Ground-state bootstrap of a ring of double wells with one diagonal

On the whole of ℝ⁴, with ħ = 1, H = ½(p_x² + p_y² + p_z² + p_w²) + V and
  V = −(x² + y² + z² + w²) + 0.5(x⁴ + y⁴ + z⁴ + w⁴) + 0.25[(x − w)⁴ + (x − y)⁴ + (x − z)⁴ + (y − z)⁴ + (z − w)⁴].
Bound the ground energy E₀ on both sides.

Bounds, including derived ones, are rounded outwards (lower ones down, upper ones up). Widths and growth factors come from the printed numbers.

Expanded, V = 1.25x⁴ − x³y − x³z − x³w + 1.5x²y² + 1.5x²z² + 1.5x²w² − xy³ − xz³ − xw³ + y⁴ − y³z + 1.5y²z² − yz³ + 1.25z⁴ − z³w + 1.5z²w² − zw³ + w⁴ − x² − y² − z² − w². The ground state is invariant under (x, y, z, w) → (−x, −y, −z, −w), (y, w) → (w, y) and (x, z) → (z, x). The partial derivatives of V are
  V_x = 5x³ − 3x²y − 3x²z − 3x²w + 3xy² + 3xz² + 3xw² − y³ − z³ − w³ − 2x
  V_y = −x³ + 3x²y − 3xy² + 4y³ − 3y²z + 3yz² − z³ − 2y
  V_z = −x³ + 3x²z − 3xz² − y³ + 3y²z − 3yz² + 5z³ − 3z²w + 3zw² − w³ − 2z
  V_w = −x³ + 3x²w − 3xw² − z³ + 3z²w − 3zw² + 4w³ − 2w
Stationarity, ⟨[H, O]⟩ = 0, gives
  O = xp_x: ⟨p_x²⟩ = 5⟨x⁴⟩ − 3⟨x³y⟩ − 3⟨x³z⟩ − 3⟨x³w⟩ + 3⟨x²y²⟩ + 3⟨x²z²⟩ + 3⟨x²w²⟩ − ⟨xy³⟩ − ⟨xz³⟩ − ⟨xw³⟩ − 2⟨x²⟩
  O = yp_y: ⟨p_y²⟩ = −⟨x³y⟩ + 3⟨x²y²⟩ − 3⟨xy³⟩ + 4⟨y⁴⟩ − 3⟨y³z⟩ + 3⟨y²z²⟩ − ⟨yz³⟩ − 2⟨y²⟩
  O = xp_y − yp_x: −⟨x⁴⟩ − 2⟨x³y⟩ + 3⟨x²yz⟩ + 3⟨x²yw⟩ + ⟨xy³⟩ − 3⟨xy²z⟩ − 3⟨xyw²⟩ − ⟨xz³⟩ + ⟨y⁴⟩ + ⟨yz³⟩ + ⟨yw³⟩ = 0
  O = xp_w − wp_x: −⟨x⁴⟩ − 2⟨x³w⟩ + 3⟨x²yw⟩ + 3⟨x²zw⟩ − 3⟨xy²w⟩ − ⟨xz³⟩ − 3⟨xzw²⟩ + ⟨xw³⟩ + ⟨y³w⟩ + ⟨z³w⟩ + ⟨w⁴⟩ = 0
  O = yp_z − zp_y: −⟨x³y⟩ + ⟨x³z⟩ + 3⟨xy²z⟩ − 3⟨xyz²⟩ − ⟨y⁴⟩ − ⟨y³z⟩ + 2⟨yz³⟩ − 3⟨yz²w⟩ + 3⟨yzw²⟩ − ⟨yw³⟩ + ⟨z⁴⟩ = 0
  O = zp_w − wp_z: −⟨x³z⟩ + ⟨x³w⟩ + 3⟨xz²w⟩ − 3⟨xzw²⟩ + ⟨y³w⟩ − 3⟨y²zw⟩ + 3⟨yz²w⟩ − ⟨z⁴⟩ − 2⟨z³w⟩ + ⟨zw³⟩ + ⟨w⁴⟩ = 0
So E₀ = ⟨ε⟩, with ε = 3.75x⁴ − 3x³y − 3x³z − 3x³w + 4.5x²y² + 4.5x²z² + 4.5x²w² − 3xy³ − 3xz³ − 3xw³ + 3y⁴ − 3y³z + 4.5y²z² − 3yz³ + 3.75z⁴ − 3z³w + 4.5z²w² − 3zw³ + 3w⁴ − 2x² − 2y² − 2z² − 2w².

Every state has ⟨O†O⟩ ≥ 0, and the ground state also has ⟨O†[H, O]⟩ ≥ 0, as O cannot lower its energy. For O = ∂_x + W, with a polynomial W, these are ⟨P⟩ ≥ 0 and ⟨N⟩ ≥ 0, where
  P = xV_x + W² − W_x, N = ½V_xx − 2WV_x + 0.5|∇W|², and likewise in the other variables.

From below:
  O = ∂_x + 1.6x − 0.4y − 0.4z − 0.4w: P₁ = 5x⁴ − 3x³y − 3x³z − 3x³w + 3x²y² + 3x²z² + 3x²w² − xy³ − xz³ − xw³ + 0.56x² − 1.28xy − 1.28xz − 1.28xw + 0.16y² + 0.32yz + 0.32yw + 0.16z² + 0.32zw + 0.16w² − 1.6
  O = ∂_y − 0.4x + 1.3y − 0.4z − 0.2w: P₂ = −x³y + 3x²y² − 3xy³ + 4y⁴ − 3y³z + 3y²z² − yz³ + 0.16x² − 1.04xy + 0.32xz + 0.16xw − 0.31y² − 1.04yz − 0.52yw + 0.16z² + 0.16zw + 0.04w² − 1.3
  O = ∂_z − 0.4x − 0.4y + 1.6z − 0.4w: P₃ = −x³z + 3x²z² − 3xz³ − y³z + 3y²z² − 3yz³ + 5z⁴ − 3z³w + 3z²w² − zw³ + 0.16x² + 0.32xy − 1.28xz + 0.32xw + 0.16y² − 1.28yz + 0.32yw + 0.56z² − 1.28zw + 0.16w² − 1.6
  O = ∂_w − 0.4x − 0.2y − 0.4z + 1.3w: P₄ = −x³w + 3x²w² − 3xw³ − z³w + 3z²w² − 3zw³ + 4w⁴ + 0.16x² + 0.16xy + 0.32xz − 1.04xw + 0.04y² + 0.16yz − 0.52yw + 0.16z² − 1.04zw − 0.31w² − 1.3
  ε − 0.5P₁ − 0.5P₂ − 0.5P₃ − 0.5P₄ = 1.25x⁴ − x³y − x³z − x³w + 1.5x²y² + 1.5x²z² + 1.5x²w² − xy³ − xz³ − xw³ + y⁴ − y³z + 1.5y²z² − yz³ + 1.25z⁴ − z³w + 1.5z²w² − zw³ + w⁴ − 2.52x² + 0.92xy + 0.96xz + 0.92xw − 2.025y² + 0.92yz + 0.2yw − 2.52z² + 0.92zw − 2.025w² + 2.9
This is 0.55 plus a sum of squares, whose exact Gram matrix has size 11.
Hence E₀ ≥ 0.55.

From above:
  O = ∂_x + 2.7x − 0.2y − 0.1z − 0.2w: N₅ = −27x⁴ + 18.2x³y + 17.2x³z + 18.2x³w − 17.4x²y² − 1.8x²yz − 2.4x²yw − 16.8x²z² − 1.8x²zw − 17.4x²w² + 6.6xy³ + 0.6xy²z + 1.2xy²w + 1.2xyz² + 1.2xyw² + 6xz³ + 1.2xz²w + 0.6xzw² + 6.6xw³ − 0.4y⁴ − 0.2y³z − 0.4y³w − 0.4yz³ − 0.4yw³ − 0.2z⁴ − 0.4z³w − 0.2zw³ − 0.4w⁴ + 18.3x² − 3.8xy − 3.4xz − 3.8xw + 1.5y² + 1.5z² + 1.5w² + 2.69
  O = ∂_y − 0.2x + 2.6y − 0.2z − 0.1w: N₆ = −0.4x⁴ + 6.4x³y − 0.4x³z − 0.2x³w − 16.8x²y² + 1.2x²yz + 0.6x²yw + 17.2xy³ − 2.4xy²z − 0.6xy²w + 1.2xyz² − 0.4xz³ − 20.8y⁴ + 17.2y³z + 0.8y³w − 16.8y²z² − 0.6y²zw + 6.4yz³ + 0.6yz²w − 0.4z⁴ − 0.2z³w + 1.5x² − 3.8xy + 16.4y² − 3.8yz − 0.4yw + 1.5z² + 2.425
  O = ∂_z − 0.1x − 0.2y + 2.7z − 0.2w: N₇ = −0.2x⁴ − 0.4x³y + 6x³z − 0.4x³w + 1.2x²yz − 16.8x²z² + 1.2x²zw − 0.2xy³ + 0.6xy²z − 1.8xyz² + 17.2xz³ − 1.8xz²w + 0.6xzw² − 0.2xw³ − 0.4y⁴ + 6.6y³z − 0.4y³w − 17.4y²z² + 1.2y²zw + 18.2yz³ − 2.4yz²w + 1.2yzw² − 0.4yw³ − 27z⁴ + 18.2z³w − 17.4z²w² + 6.6zw³ − 0.4w⁴ + 1.5x² − 3.4xz + 1.5y² − 3.8yz + 18.3z² − 3.8zw + 1.5w² + 2.69
  O = ∂_w − 0.2x − 0.1y − 0.2z + 2.6w: N₈ = −0.4x⁴ − 0.2x³y − 0.4x³z + 6.4x³w + 0.6x²yw + 1.2x²zw − 16.8x²w² − 0.6xyw² − 0.4xz³ + 1.2xz²w − 2.4xzw² + 17.2xw³ − 0.2yz³ + 0.6yz²w − 0.6yzw² + 0.8yw³ − 0.4z⁴ + 6.4z³w − 16.8z²w² + 17.2zw³ − 20.8w⁴ + 1.5x² − 3.8xw − 0.4yw + 1.5z² − 3.8zw + 16.4w² + 2.425
  −ε − 0.17N₅ − 0.18N₆ − 0.17N₇ − 0.18N₈ = 1.018x⁴ − 1.142x³y − 0.8x³z − 1.142x³w + 1.482x²y² − 0.114x²yz + 0.192x²yw + 1.212x²z² − 0.114x²zw + 1.482x²w² − 1.184xy³ + 0.228xy²z − 0.096xy²w − 0.114xyz² − 0.096xyw² − 0.8xz³ − 0.114xz²w + 0.228xzw² − 1.184xw³ + 0.88y⁴ − 1.184y³z − 0.008y³w + 1.482y²z² − 0.096y²zw − 1.142yz³ + 0.192yz²w − 0.096yzw² − 0.008yw³ + 1.018z⁴ − 1.142z³w + 1.482z²w² − 1.184zw³ + 0.88w⁴ − 1.906x² + 1.33xy + 1.156xz + 1.33xw − 1.462y² + 1.33yz + 0.144yw − 1.906z² + 1.33zw − 1.462w² − 1.7876
This is −3.26 plus a sum of squares, whose exact Gram matrix has size 11.
Hence E₀ ≤ 3.26.

Give weight 1 to x, y, z and w and weight 2 to each momentum. Both conditions, for all O up to a total weight, and stationarity, for products of two such O, form a semidefinite program in the moments. Its least and greatest ⟨H⟩ bound E₀, and its duals are checked exactly. The width between the bounds is relative to the zero-point energy, E₀ − min V ≈ 3.75.

constraints | free moments | lower | upper | width | seconds
⟨V⟩ with position moments only | 19 | −2.0001 | none | — | 0.04
weight 2, without ⟨O†[H, O]⟩ ≥ 0 | 18 | 0.63 | none | — | 0.05
weight 2 (19 operators) | 18 | 0.63 | 2.91 | 0.61 | 0.08
weight 3 (55 operators) | 56 | 1.722 | 2.01 | 0.077 | 0.4
weight 4 (140 operators) | 138 | 1.75132 | 1.792 | 0.011 | 4
weight 5 (316 operators) | 322 | 1.752089 | 1.75266 | 1.5×10⁻⁴ | 110

Trial states give E₀ ≤ 2.10 (Hartree product) and E₀ ≤ 1.752115 (15 oscillator states a variable). The bootstrap's upper bound passes the first at weight 3.

With constraints left out at weight 3, each bound's distance from the opposite end of the best interval, [1.752089, 1.752115], grows by the factor in brackets:

restriction | lower | upper
no O above weight 2 mixes variables | 1.47 (×9.4) | 2.21 (×1.8)
⟨O†O⟩ only without momenta | −0.60 (×78) | 2.76 (×3.9)
⟨O†O⟩ only to weight 2 | 0.63 (×37) | 2.88 (×4.4)
no O of weight 3 acts on x or z | 1.06 (×23) | 2.52 (×3.0)
no O of weight 3 acts on y or w | 1.01 (×25) | 2.58 (×3.2)

The same constraints bound other means. The further columns are uncertified.

mean of | certified at weight 3 | a loose optimum at weight 2, without ⟨O†[H, O]⟩ ≥ 0 | Hartree product state
x² | [0.37, 0.61] | 0.70 | 0.54
y² | [0.39, 0.62] | 0.80 | 0.56
xy | [0.15, 0.40] | 0.48 | 0.31
yw | [0.09, 0.37] | 0.46 | 0.30
x⁴ | [0.40, 0.77] | 0.88 | 0.63
p_x² | [0.93, 1.12] | 0.78 | 1.14

The covariance of x and y is in [0.15, 0.40], so they are correlated. The variance of x is at least 0.37, so the dipole sum rule makes its polarizability at least 4 × 0.37² ≥ 0.547. The harmonic approximation min V + ½Σω, with min V ≈ −2 and ω ≈ 2, 2, 2, 2, gives 2, which is provably too high.